Exactly solvable pieces for the SU(3) Heisenberg model on the body-centred tetragonal lattice, J = (1, 3/4)

SU(3) spins, each with three colours, sit on the infinite body-centred tetragonal lattice (square layers, each over the squares' centres of the last). Its 3D cell has one site (A), and A(0,0,1) is A shifted by (0,0,1) cells. Each cell's six bonds form two symmetry classes:
class 1, J₁ = 1: A–A(0,0,1), A–A(1,−1,0) (in a layer, making sheets)
class 2, J₂ = 3/4: A–A(1,0,0), A–A(0,1,0), A–A(1,0,1), A–A(0,1,1) (between layers, making a connected net)
H = Σ J Pᵢⱼ counts each bond once, and Pᵢⱼ swaps two sites' colours. Bound the ground-state energy per site, e.

Decimal bounds are rounded outwards (lower ones down, upper ones up). Gaps and percentages come from the printed numbers.

Let pₖ be the mean of ⟨P⟩ over class k. The classes have 2 and 4 bonds per site, so e = 2p₁ + 3p₂. An operator inequality on a small piece, averaged over its symmetry copies, constrains p₁ and p₂ in any state. Minimizing e under such constraints gives a lower bound. A piece's sites are numbered as listed. The sum C of all swaps within a set equals Σ (column − row) over the boxes of its Young diagram, which has at most three rows, and subsets' diagrams combine by the Littlewood–Richardson rule. Diagrams are given by row lengths, in the order of the C terms.

Single bonds allow −1 ≤ p₁, p₂ ≤ 1, so e ≥ −5, with the optimum p = (−1, −1).

Stars.
(a) On the four-arm star {A, A(0,0,1), A(0,0,−1), A(1,−1,0), A(−1,1,0)}, P₁₂+P₁₃+P₁₄+P₁₅ = C(1…5) − C(2…5) has minimum −2, at [2,2,1] [2,2] (C = −2, 0) and [3,1,1] [3,1] (C = 0, 2), and next −1, at [4,1] [4] (C = 5, 6). Its four bonds of class 1 give 4p₁ ≥ −2, which the last optimum's −4 violates.
(b) On the twelve-arm star {A, A(1,0,0), A(−1,0,0), A(0,1,0), A(0,−1,0), A(0,0,1), A(0,0,−1), A(1,−1,0), A(−1,1,0), A(1,0,1), A(−1,0,−1), A(0,1,1), A(0,−1,−1)}, P₁₂+P₁₃+P₁₄+P₁₅+P₁₆+P₁₇+P₁₈+P₁₉+P₁,₁₀+P₁,₁₁+P₁,₁₂+P₁,₁₃ = C(1…13) − C(2…13) has minimum −2, at [6,6,1] [6,6] (C = 22, 24), [7,5,1] [7,5] (C = 24, 26), [8,4,1] [8,4] (C = 28, 30) and others, and next −1. Its four class-1 and eight class-2 bonds give 4p₁ + 8p₂ ≥ −2, which the last optimum's −12 violates.
By (a) and (b), e = (1/8)(4p₁) + (3/8)(4p₁ + 8p₂) ≥ −1/4 − 3/4 = −1, now at p = (−1/2, 0).

Simplices.
(c) On the tetrahedron {A, A(1,0,0), A(0,1,0), A(0,0,−1)}, P₁₂+P₁₃+P₁₄+P₂₃+P₂₄+P₃₄ = C(1…4) has minimum −2, at [2,1,1], and next 0, at [2,2]. Its bonds 1–4, 2–3 (class 1) and 1–2, 1–3, 2–4, 3–4 (class 2) give 2p₁ + 4p₂ ≥ −2, which the last optimum's −1 satisfies.
They gain nothing, as p = (−1/2, 0) still satisfies the one inequality kept for these pieces.

Complete multipartite pieces.
(d) On the complete multipartite graph of 1 + 1 + 4 sites {A, A(1,0,0), A(0,1,0), A(0,0,−1), A(1,−1,0), A(1,0,1)}, P₁₂+P₁₃+P₁₄+P₁₅+P₁₆+P₂₃+P₂₄+P₂₅+P₂₆ = C(1…6) − C(3…6) has minimum −3, at [2³] [2,2] (C = −3, 0) and [4,1,1] [4] (C = 3, 6), and next −2, at [3,2,1] [3,1] (C = 0, 2). Its bonds 1–4, 1–5, 2–3, 2–6 (class 1) and 1–2, 1–3, 1–6, 2–4, 2–5 (class 2) give 4p₁ + 5p₂ ≥ −3, which the last optimum's −2 satisfies.
They gain nothing, as p = (−1/2, 0) still satisfies all 7 inequalities kept for these pieces. The others aren't listed here.

Pieces with weighted inner bonds gain nothing, as p = (−1/2, 0) still satisfies all 59 inequalities kept for these pieces, which aren't listed here.

Trial states give upper bounds.
A group of n sites, antisymmetrized in n colours, has P = −1 inside. Between groups of n and m sites with s colours in common, ⟨P⟩ = s/(nm).
Colour {A, A(0,0,−1)} with 1,2 and {A(0,0,1)} with 3, and repeat by (1,0,0), (1,−1,1) and (0,1,2). Then p₁ = (−1 + 4 × 0 + 1/2)/6 = −1/12 and p₂ = (6 × 0 + 5 × 1/2 + 1)/12 = 7/24, so e ≤ 17/24 < 0.7084.
Colour {A, A(1,0,0), A(0,0,−1)} with 1,2,3, and repeat by (1,1,1), (1,0,−1) and (1,−1,0). Then p₁ = (−1 + 5 × 1/3)/6 = 1/9 and p₂ = (2 × (−1) + 10 × 1/3)/12 = 1/9, so e ≤ 5/9 < 0.5556.
Random colours have e = 5/3, and the second state gains 10/9 on that.

Each row keeps the pieces above it, except in the last column. Gaps run from the exact fractions above to the 5/9 of the second state, relative to that gain.
pieces added | inequalities kept for these pieces (the strongest for each left side) | e ≥ | gap | e ≥ from these and single bonds
single bonds | 4 | −5.0000 | 500% | −5.0000
stars | 7 | −1.0000 | 140% | −1.0000
simplices | 1 | −1.0000 | 140% | −2.0000
complete multipartite pieces | 7 | −1.0000 | 140% | −1.6667
pieces with weighted inner bonds | 59 | −1.0000 | 140% | −1.6667
The last column also rests on:
  p₁ + 8p₂ ≥ −3, from equal weights on the complete multipartite graph of 1 + 1 + 4 sites {A, A(0,0,1), A(−1,0,0), A(0,−1,0), A(1,0,1), A(0,1,1)}
  8p₁ + 10p₂ ≥ −6, from weights 3 (1–2, 1–3, 1–4, 1–5) and 2 (3–4, 3–5, 4–5) on the 5-site piece {A, A(0,0,1), A(1,0,0), A(0,1,0), A(0,0,−1)}
  5p₁ + 13p₂ ≥ −6, from weights 3 (1–2, 1–3, 1–4, 1–5) and 2 (3–4, 3–5, 4–5) on the 5-site piece {A, A(−1,0,0), A(1,0,0), A(0,1,0), A(0,0,−1)}
  for simplices, e = (1/2)p₁ + (3/4)(2p₁ + 4p₂) ≥ −1/2 − 3/2 = −2
  for complete multipartite pieces, e = (13/27)(4p₁ + 5p₂) + (2/27)(p₁ + 8p₂) ≥ −13/9 − 2/9 = −5/3
  for pieces with weighted inner bonds, e = (11/54)(8p₁ + 10p₂) + (2/27)(5p₁ + 13p₂) ≥ −11/9 − 4/9 = −5/3
Of the inequalities kept in all rows together, 67 aren't printed above, as no bound in the table needs them.

So −1.0000 ≤ e ≤ 0.5556. The second state leaves slack 22/9 in (a) and 10/3 in (b). Multiplied by 1/8 and 3/8, that is 20% and 80% of the gap of 14/9. With e ≤ 5/9, single bonds and the lettered inequalities force p₁ ≥ −0.500; −0.750 ≤ p₂ ≤ 0.519.

With unweighted pieces alone, the bound depends on the number of colours as follows:
colours | inequalities that decide | e ≥
2 | p₁ + 2p₂ ≥ 0 (triangle); 4p₁ + 4p₂ ≥ 0 (square pyramid) | 0
3 | 4p₁ ≥ −2 (four-arm star); 4p₁ + 8p₂ ≥ −2 (twelve-arm star) | −1
4 | 4p₁ ≥ −3 (four-arm star); 4p₁ + 8p₂ ≥ −3 (twelve-arm star) | −3/2
5 | p₁ ≥ −1 (bond); 4p₁ + 8p₂ ≥ −4 (twelve-arm star) | −2
6 | p₁ ≥ −1 (bond); 4p₁ + 8p₂ ≥ −5 (twelve-arm star) | −19/8
8 | p₁ ≥ −1 (bond); 4p₁ + 8p₂ ≥ −7 (twelve-arm star) | −25/8